A one-dimensional mixture of three Bose gases with contact repulsion

Spinless particles fill an infinite line, with ħ = 1, total density 1 and pair potentials λc δ(x − x′). We bound the ground-state energy per particle, E, at λ = 0.02, 0.2, 1 and 10.

Species | Density | Mass | c with A | c with B | c with C
A (boson) | 0.6 | 1 | 5 | 3 | 2
B (boson) | 0.2 | 1 | 3 | 5 | 1
C (boson) | 0.2 | 2 | 2 | 1 | 6

Bounds on E and e(γ) are rounded outwards (lower ones down, upper ones up). Gaps come from the printed numbers.

A Lieb–Liniger gas of density n, inverse mass μ and coupling g has the energy density μn³e(γ)/2, with γ = g/(μn). Here e rises from γ at weak coupling to π²/3, and is enclosed from its integral equation, at the unrounded γ. The lowest state of any symmetry is bosonic, so this is a lower bound for any set of species that share μ and g. Split H into such pieces, where the μ's of those that hold a species add to at most its 1/mass, and the g's of those that hold a pair to at most its λc. The pieces' energies add to a lower bound.

λ | Piece | n | μ | g | γ | e(γ) ≥ | Energy
0.02 | ABC | 1 | 0.18 | 0.02 | 0.111 | 0.09619 | 0.008657
0.02 | AB | 0.8 | 0.47 | 0.04 | 0.106 | 0.09238 | 0.011115
0.02 | AC | 0.8 | 0.16 | 0.02 | 0.156 | 0.1316 | 0.005390
0.02 | A | 0.6 | 0.19 | 0.02 | 0.175 | 0.1462 | 0.003000
0.02 | B | 0.2 | 0.35 | 0.04 | 0.571 | 0.4090 | 0.000573
0.02 | C | 0.2 | 0.16 | 0.08 | 2.50 | 1.211 | 0.000775
So E ≥ 0.02951.
0.2 | ABC | 1 | 0.24 | 0.2 | 0.833 | 0.5547 | 0.06656
0.2 | AB | 0.8 | 0.43 | 0.4 | 1.16 | 0.7163 | 0.07885
0.2 | AC | 0.8 | 0.19 | 0.2 | 1.32 | 0.7847 | 0.03817
0.2 | A | 0.6 | 0.14 | 0.2 | 2.38 | 1.175 | 0.01777
0.2 | B | 0.2 | 0.33 | 0.4 | 6.06 | 1.926 | 0.00254
0.2 | C | 0.2 | 0.07 | 0.8 | 57.1 | 3.071 | 0.00086
So E ≥ 0.2047.
1 | ABC | 1 | 0.31 | 1 | 3.23 | 1.409 | 0.2184
1 | AB | 0.8 | 0.44 | 2 | 5.68 | 1.874 | 0.2111
1 | AC | 0.8 | 0.19 | 1 | 6.58 | 1.992 | 0.0969
1 | A | 0.6 | 0.06 | 1 | 27.8 | 2.865 | 0.0186
1 | B | 0.2 | 0.25 | 2 | 40.0 | 2.984 | 0.0030
So E ≥ 0.548. Unused coupling: CC 4.
10 | ABC | 1 | 0.5 | 10 | 20.0 | 2.724 | 0.6810
10 | AB | 0.8 | 0.5 | 20 | 50.0 | 3.042 | 0.3894
So E ≥ 1.070. Unused coupling: AA 20, AC 10, BB 20, CC 50.

From above, a group of species shares one Lieb–Liniger wavefunction, with μ averaged over its particles and g over its pairs. Groups that overlap are independent, and add the mean field λc n n′ for each two of their species. Separate domains divide the line; n is then the density inside one, and its energy is weighted by its share.

λ | Group | Domain (share) | n | μ | g | γ | e(γ) ≤ | Energy
0.02 | AB | 1 (1) | 0.8 | 1 | 0.085 | 0.106 | 0.09229 | 0.023626
0.02 | C | 1 (1) | 0.2 | 0.5 | 0.12 | 1.20 | 0.7334 | 0.001467
Mean field adds 0.005600, so E ≤ 0.03070.
0.2 | AB | 1 (1) | 0.8 | 1 | 0.85 | 1.06 | 0.6695 | 0.17139
0.2 | C | 1 (1) | 0.2 | 0.5 | 1.2 | 12.0 | 2.435 | 0.00487
Mean field adds 0.05600, so E ≤ 0.2323.
1 | A | 1 (0.67) | 60/67 | 1 | 5 | 5.58 | 1.860 | 0.4475
1 | B | 2 (0.33) | 20/33 | 1 | 5 | 8.25 | 2.170 | 0.0797
1 | C | 2 (0.33) | 20/33 | 0.5 | 6 | 19.8 | 2.720 | 0.0500
Mean field adds 0.1212, so E ≤ 0.699.
10 | AB | 1 (0.83) | 80/83 | 1 | 42.5 | 44.1 | 3.0113 | 1.1190
10 | C | 2 (0.17) | 20/17 | 0.5 | 60 | 102 | 3.1647 | 0.2190
So E ≤ 1.338.

Method | λ = 0.02 | λ = 0.2 | λ = 1 | λ = 10
E ≥, pieces of one species (0.03 s per λ) | 0.01800 | 0.1122 | 0.252 | 0.358
E ≥, pieces of up to two species (0.08 s) | 0.02939 | 0.2013 | 0.512 | 0.811
E ≥, pieces of up to three species (0.08 s) | 0.02951 | 0.2047 | 0.548 | 1.070
E ≤, all independent | 0.03081 | 0.2403 | 0.893 | 6.759
E ≤, one group | 0.03121 | 0.2375 | 0.705 | 1.341
E ≤, all apart | 0.04455 | 0.3148 | 0.828 | 1.353
E ≤, best grouping | 0.03070 | 0.2323 | 0.699 | 1.338
best gap/upper bound | 3.9% | 12% | 22% | 20%